Handy–Bessis bounds for the potential 2x⁶ + 4x² on x > 0

A particle is held in x > 0 by a hard wall, where ψ = 0. It has H = ½p² + V, with V = 2x⁶ + 4x² and ħ = m = 1. Bound the lowest level, E₀.

Bounds, including derived ones, are rounded outwards (lower ones down, upper ones up). Widths come from the printed numbers.

The lowest state has no node, so μₜ = ∫xᵗψ dx are the moments of a positive measure. For a test function h, (H − E)h = R with
  R = −0.5h″ + (2x⁶ + 4x² − E)h.
At E = E₀, ∫Rψ dx = −σh(0), where σ = 0.5|ψ′| at x = 0. Taking h = xᵗ gives
  2μₜ₊₆ + 4μₜ₊₂ − Eμₜ − 0.5t(t − 1)μₜ₋₂ + σδₜ₀ = 0
With μ₀ = 1, in terms of E, μ₁, μ₂, μ₃, μ₄, μ₅ and μ₆,
  σ = E − 4μ₂ − 2μ₆
  μ₇ = 0.5Eμ₁ − 2μ₃
  μ₈ = 0.5 + 0.5Eμ₂ − 2μ₄
  μ₉ = 1.5μ₁ + 0.5Eμ₃ − 2μ₅

Their Hankel matrix must be positive, also when weighted by x. For instance,
  μ₅μ₇ − μ₆² = 0.5Eμ₁μ₅ − 2μ₃μ₅ − μ₆² ≥ 0
  μ₆μ₈ − μ₇² = 0.5μ₆ − 0.25E²μ₁² + 2Eμ₁μ₃ + 0.5Eμ₂μ₆ − 4μ₃² − 2μ₄μ₆ ≥ 0
Where that fails, some h has R > 0 and is not negative at a wall, which the integral above forbids at E₀. At E = 4,
  h = x⁴ − 5.5x² + 5.25x + 0.02
  h″ = 12x² − 11
  R = 2x¹⁰ − 11x⁸ + 10.5x⁷ + 4.04x⁶ − 26x⁴ + 21x³ + 16.08x² − 21x + 5.42
R is positive for x > 0, with minimum 0.030 at x ≈ 0.533. As h > 0 too, the local energy E + R/h exceeds E, and E₀ > 4 (Barta).
At E = 5.1,
  h = x⁶ + 10x⁵ − 52x⁴ + 69x³ − 13.4x² − 17.6x + 0.03
  h″ = 30x⁴ + 200x³ − 624x² + 414x − 26.8
  R = 2x¹² + 20x¹¹ − 104x¹⁰ + 138x⁹ − 22.8x⁸ + 4.8x⁷ − 213.04x⁶ + 225x⁵ + 196.6x⁴ − 522.3x³ + 380.46x² − 117.24x + 13.247
R is positive for x > 0, with minimum 0.16 at x ≈ 0.331. Here h(0) = 0.03, and h changes sign at x ≈ 0.00170 and 1.40. Kept only where h < 0, so that hR < 0, the test function is a trial state of energy below E, so E₀ < 5.1.
The table has the best bounds found as more moments are used, each with an exactly checked h. Diagonalization guides the search for E. The interval's width is relative to the first excitation energy, E₁ − E₀ ≈ 8.60.

moments up to | matrix size | E₀ | width | seconds
x⁶ | 4 | ≥ −0.1 | — | 0.03
x⁸ | 5 | ≥ −0.1 | — | 0.04
x¹⁰ | 6 | ≥ 4.1 | — | 0.04
x¹² | 7 | [4.52, 5.02] | 0.058 | 0.05
x¹⁴ | 8 | [4.857, 4.896] | 0.0045 | 0.07
x¹⁶ | 9 | [4.8592, 4.8661] | 8.0×10⁻⁴ | 0.07
x²⁰ | 11 | [4.86333, 4.86379] | 5.3×10⁻⁵ | 0.1
x²⁴ | 13 | [4.863624, 4.863640] | 1.9×10⁻⁶ | 0.2
x²⁸ | 15 | [4.86362995, 4.8636307] | 8.7×10⁻⁸ | 0.2

With moments up to x¹²: without the matrix weighted by x, only E₀ ≥ 1.1 is found. Any positive factor may multiply both the measure and the test function, which changes the recursion. With moments up to x¹², and factors scaled to the diagonalized state's size:

factor | E₀ | width
exp(−x) | [4.52, 4.96] | 0.051
exp(−3x) | [4.75, 5.5] | 0.087
exp(−7x) | [4.52, 5.9] | 0.16
exp(−0.8x²) | [4.833, 4.94] | 0.012
exp(−2x²) | [4.77, 4.885] | 0.013
exp(−5x²) | [−7.5, 6.2] | 1.6

With the factor exp(−0.8x²),
  R = −0.5h″ + 1.6xh′ + (2x⁶ + 2.72x² + 0.8 − E)h
  2μₜ₊₆ + 2.72μₜ₊₂ + [0.8(2t + 1) − E]μₜ − 0.5t(t − 1)μₜ₋₂ + σδₜ₀ = 0
At E = 4.82,
  h = x⁶ + 100x⁵ − 460x³ − 6x² + 580x + 0.2
  h′ = 6x⁵ + 500x⁴ − 1380x² − 12x + 580
  h″ = 30x⁴ + 2000x³ − 2760x − 12
  R = 2x¹² + 200x¹¹ − 920x⁹ − 9.28x⁸ + 1432x⁷ + 5.98x⁶ − 853.2x⁵ − 31.32x⁴ + 218.8x³ + 5.464x² − 23.6x + 5.196
R is positive for x > 0, with minimum 0.43 at x ≈ 0.693. Also h > 0, so E₀ > 4.82.
At E = 4.97,
  h = x⁶ − 4x⁵ + 2x⁴ + 6.4x³ − 0.4x² − 7.74x + 0.002
  h′ = 6x⁵ − 20x⁴ + 8x³ + 19.2x² − 0.8x − 7.74
  h″ = 30x⁴ − 80x³ + 24x² + 38.4x − 0.8
  R = 2x¹² − 8x¹¹ + 4x¹⁰ + 12.8x⁹ + 1.92x⁸ − 26.36x⁷ + 10.874x⁶ + 2.088x⁵ − 11.628x⁴ + 22.9792x³ − 11.60656x² + 0.6918x + 0.39166
R is positive for x > 0, with minimum 0.0089 at x ≈ 0.422. Here h(0) = 0.002, and h changes sign at x ≈ 2.58×10⁻⁴ and 1.46, so E₀ < 4.97.

moments up to | E₀ with this factor | width | seconds
x⁶ | ≥ 0.7 | — | 0.03
x⁸ | ≥ 0.7 | — | 0.2
x¹⁰ | [4.65, 6.7] | 0.24 | 0.05
x¹² | [4.833, 4.94] | 0.012 | 0.05
x¹⁴ | [4.842, 4.8687] | 0.0031 | 0.06
x¹⁶ | [4.8627, 4.8684] | 6.6×10⁻⁴ | 0.07
x²⁰ | [4.86354, 4.86372] | 2.1×10⁻⁵ | 0.1
x²⁴ | [4.863624, 4.8636319] | 9.2×10⁻⁷ | 0.2
x²⁸ | [4.86362991, 4.86363018] | 3.1×10⁻⁸ | 0.2

Together, these bounds put E₀ in [4.86362995, 4.86363018]. E₀ is concave in the coefficient of x² in V, with slope ⟨x²⟩. The same method gives E₀ ≥ 4.4537088 at 3 and E₀ ≥ 5.2523743 at 5. The chords to E₀ ≤ 4.86363018 at 4 put ⟨x²⟩ in [0.388, 0.410], and diagonalization gives 0.399.

Let E* be the lowest level for V = 2x⁶ + 2x². With test functions exp(−0.8x²) h,
  R = −0.5h″ + 1.6xh′ + (2x⁶ + 0.72x² + 0.8 − E)h
  2μₜ₊₆ + 0.72μₜ₊₂ + [0.8(2t + 1) − E]μₜ − 0.5t(t − 1)μₜ₋₂ + σδₜ₀ = 0
  σ = −0.8 + E − 0.72μ₂ − 2μ₆
  μ₇ = −1.2μ₁ + 0.5Eμ₁ − 0.36μ₃
  μ₈ = 0.5 − 2μ₂ + 0.5Eμ₂ − 0.36μ₄
At E = 3.4,
  h = x⁴ − 3x³ − x² + 6.4x + 0.03
  h′ = 4x³ − 9x² − 2x + 6.4
  h″ = 12x² − 18x − 2
  R = 2x¹⁰ − 6x⁹ − 2x⁸ + 12.8x⁷ + 0.78x⁶ − 2.16x⁵ + 3.08x⁴ − 1.992x³ − 6.5784x² + 2.6x + 0.922
R is positive for x > 0, with minimum 0.056 at x ≈ 0.705. Also h > 0, so E* > 3.4.
At E = 4.25,
  h = x⁶ − 6x⁵ + 6x⁴ + 14x³ − 2x² − 22.6x + 0.01
  h′ = 6x⁵ − 30x⁴ + 24x³ + 42x² − 4x − 22.6
  h″ = 30x⁴ − 120x³ + 72x² + 84x − 4
  R = 2x¹² − 12x¹¹ + 12x¹⁰ + 28x⁹ − 3.28x⁸ − 49.52x⁷ + 10.49x⁶ − 17.22x⁵ + 1.26x⁴ + 62.628x³ − 35.4928x² − 0.19x + 1.9655
R is positive for x > 0, with minimum 0.032 at x ≈ 0.421. Here h(0) = 0.01, and h changes sign at x ≈ 4.42×10⁻⁴ and 1.37, so E* < 4.25.
Moments up to x²⁸ put E* in [4.01991655, 4.01991714], and E* − E₀ in [−0.84371363, −0.84371281].